Delsarte–Yudin bounds for 26 axes on ℝP¹² with the long-range repulsion −r

N = 26 undirected axes in ℝ¹³ act as classical particles. Two at an angle θ have the distance r = sin θ. The energy E sums −r over all 325 pairs, and E₀ is its minimum.

Bounds are rounded outwards (lower ones down, upper ones up). Gaps come from the printed bounds.

With t = cos²θ, a pair has f(t) = −(1 − t)^(1/2). The zonal polynomials of ℝP¹² are P₁ = (13t − 1)/12, P₂ = (85t² − 30t + 1)/56, P₃ = (2261t³ − 1615t² + 255t − 5)/896, P₄ = (10925t⁴ − 12236t³ + 3990t² − 380t + 5)/2304, … By the addition theorem, each structure factor S_k = 1 + (1/13) Σ_pairs P_k(t) is a sum of squares. For h = Σ c_k P_k,
E = 338 c₀ − 13 h(1) + Σ_pairs (f − h) + 13 Σ_(k≥1) c_k S_k,
so E₀ ≥ 338 c₀ − 13 h(1) if h ≤ f and c₁, c₂, … ≥ 0.

Where should h touch f? The uniform moments are ⟨t^j⟩ = 1/13, 1/65, … If S₁ to S_m vanished, a particle's 25 partners would have Σ t^j = 26⟨t^j⟩ − 1 = 1, −3/5, … up to j = m. Rule m, the Gauss or Radau quadrature for these sums, puts w partners at each root t of a polynomial. As f's derivatives are nonnegative, its Hermite interpolant there is an h ≤ f. Each has c_k ≥ 0, and proves E₀ ≥ 13 Σ w f. The last column is the rule's own 1 + Σ w P_(m+1)(t), which no real configuration can make negative. All entries are calculated from the unrounded t and w.
m | polynomial | t (w) | f(t) | lower bound | S_(m+1)
1 | 25t − 1 | 1/25 (25) | −0.9798 | −318.43366657 | 0.97
At m = 2, the rule has a root outside (0, 1). Rule 1 has S₃ = 1.1, S₄ = 0.95, S₅ = 1.0, S₆ = 0.99, S₇ = 1.0, and nothing negative up to k = 12, so by duality those degrees add nothing.

The best of 1000 numerical descents has, numerically, the same distances around every particle. Its pairs lie at t = 1/25 (×325), where f = −0.9798. Its verified energy gives −318.43366657 ≤ E₀ ≤ −318.43366656. Random positions average −311.751, so the correlation energy (the amount that the upper bound saves) is 6.683. Relative to the correlation energy, the gap is under 10⁻⁵% at degree 1.

This configuration is thus optimal to the accuracy shown. Numerically it has S₁ = 0, S₂ = 0.971, S₃ = 1.08.